Bounds on the addition energy of a seven-site cluster with 14 bonds in the Hubbard model

The seven sites have one orbital each, and the 14 bonds are 1–2–…–7, 1–3, 1–4, 1–5, 1–7, 2–4, 2–5, 2–7 and 3–7. The Hamiltonian is H = −t Σ hᵢⱼ + Σ εᵢnᵢ + U Σ nᵢ↑nᵢ↓, where hᵢⱼ = Σσ (c†ᵢσ cⱼσ + h.c.) hops along a bond. Here t = 1 and U = 6, so energies are in units of t. The site energy εᵢ is 2 on sites 5 and 7, and 0 elsewhere.

E(N) is the lowest energy of this finite lattice model with N electrons and any spin. We bound Δ = E(7) + E(5) − 2E(6).

Bounds are rounded outwards (lower ones down, upper ones up). Differences and percentages come from the printed numbers.

The one-electron levels are −3.8591, −0.5034, 0.3820, 0.8893, 1, 2.6180 and 3.4732, so six free electrons close a shell below a gap of 0.5073. Site by site, the frontier orbitals are (0, 0, 0.60, −0.60, −0.37, 0, 0.37) at 0.3820 and (0.44, 0.44, −0.52, −0.52, 0.11, −0.24, 0.11) at 0.8893.

energy | N = 5 | N = 6 | N = 7 | second difference
free electrons | −8.3430 | −7.9610 | −7.0717 | 0.5073
least interaction energy | 0 | 0 | 0 | 0
best determinant found (upper bounds) | −4.182 | −2.030 | 0.700 | 0.578
Lanczos vector (upper bounds) | −4.898 | −2.729 | 0.213 | 0.773

The Lanczos vectors have spins 1/2, 0 and 1/2. To prove Δ > 0, lower bounds on E(5) and E(7) must add up to more than 2×(−2.729) = −5.458. For each N we minimize ⟨H⟩ over moments for which ⟨A†B⟩ is a positive semidefinite matrix and ⟨A†(Σnᵢ − N)⟩ = 0, averaging over the four permutations of the sites that preserve H, and verify the dual solution in interval arithmetic. For N = 5 and 7 every multiplet has a member with total Sᶻ = ½, so that is fixed too. Rung 0 draws A and B from 1, cᵢσ, nᵢ, nᵢ↑nᵢ↓, cᵢ↑cᵢ↓ and the spins Sᵢ, and each later rung adds a family, all together with adjoints, spin-rotated images and i ↔ j.

rung | added | most moments | seconds | E(5) ≥ | E(6) ≥ | E(7) ≥ | Δ ≥ | Δ ≤
0 | – | 133 | 0.2 | −7.846 | −7.007 | −5.962 | −8.350 | 9.329
1 | nᵢ↓cᵢ↑ on the 7 sites | 187 | 0.2 | −6.058 | −4.432 | −1.448 | −2.048 | 4.179
2 | Sᶻᵢcⱼ↑ + S⁻ᵢcⱼ↓ on the 14 bonds | 562 | 1.1 | −5.225 | −3.296 | −0.420 | −0.187 | 1.907
3 | Sᶻᵢcₖ↑ + S⁻ᵢcₖ↓ on the 7 pairs i, k two bonds apart | 901 | 2.7 | −5.080 | −3.054 | −0.161 | 0.217 | 1.423
4 | c†c and cc on all 21 pairs (the D, Q and G conditions) | 1266 | 5.2 | −5.003 | −3.018 | −0.131 | 0.324 | 1.351
5 | Sᶻᵢ(nⱼ↓ − ½)cⱼ↑ + S⁻ᵢ(nⱼ↑ − ½)cⱼ↓ on the 14 bonds | 1932 | 13 | −4.977 | −2.933 | −0.034 | 0.447 | 1.181
6 | nᵢcⱼ↑ on the 14 bonds | 2728 | 31 | −4.965 | −2.909 | −0.020 | 0.473 | 1.133
7 | Sᵢ×Sⱼ on the 14 bonds | 2883 | 34 | −4.964 | −2.908 | −0.018 | 0.476 | 1.131

Rung 3 is the first to prove Δ > 0. By the last, six electrons are favoured over both 5 and 7 for every chemical potential between −2.729 + 4.964 = 2.235 and −0.018 + 2.729 = 2.711. The last brackets on the three energies are 0.066, 0.179 and 0.231 wide, which makes that on Δ 0.655 wide, or 85% of the trial states' |Δ|.

Rung 7 gives these bounds when it is told less about the sector.

rung 7 with | E(5) ≥ | E(6) ≥ | E(7) ≥ | Δ ≥ | Δ ≤
no condition on Sᶻ | −4.989 | −2.908 | −0.040 | 0.429 | 1.131
only ⟨Σnᵢ⟩ = N | −4.992 | −2.911 | −0.041 | 0.425 | 1.137

These are some of the last rung's uncertified moments, with the symmetry-averaged trial states' in brackets.

moment | N = 5 | N = 6 | N = 7
⟨n₁⟩ | 0.656 (0.645) | 0.931 (0.967) | 1.048 (1.023)
⟨n₃⟩ | 0.902 (0.922) | 0.919 (0.888) | 1.025 (1.021)
⟨n₅⟩ | 0.482 (0.471) | 0.665 (0.632) | 0.894 (0.908)
⟨n₆⟩ | 0.920 (0.925) | 0.969 (1.025) | 1.067 (1.096)
Σ⟨nᵢ↑nᵢ↓⟩ | 0.211 (0.212) | 0.335 (0.365) | 0.560 (0.576)

Around other electron numbers, rung 5 gives:

N | E(N) ≥ | E(N) ≤ | Δ ≥ | trial Δ | Δ ≤
2 | −6.990 | −6.989 | – | – | –
3 | −7.345 | −7.344 | 1.260 | 1.290 | 1.292
4 | −6.438 | −6.409 | 0.496 | 0.576 | 0.634
5 | −4.977 | −4.898 | 0.425 | 0.658 | 0.816
6 | −2.933 | −2.729 | 0.447 | 0.773 | 1.181
7 | −0.034 | 0.213 | 1.002 | 1.322 | 1.816
8 | 4.361 | 4.477 | 1.375 | 1.726 | 1.958
9 | 10.363 | 10.467 | 0.454 | 0.626 | 0.834
10 | 17.027 | 17.083 | – | – | –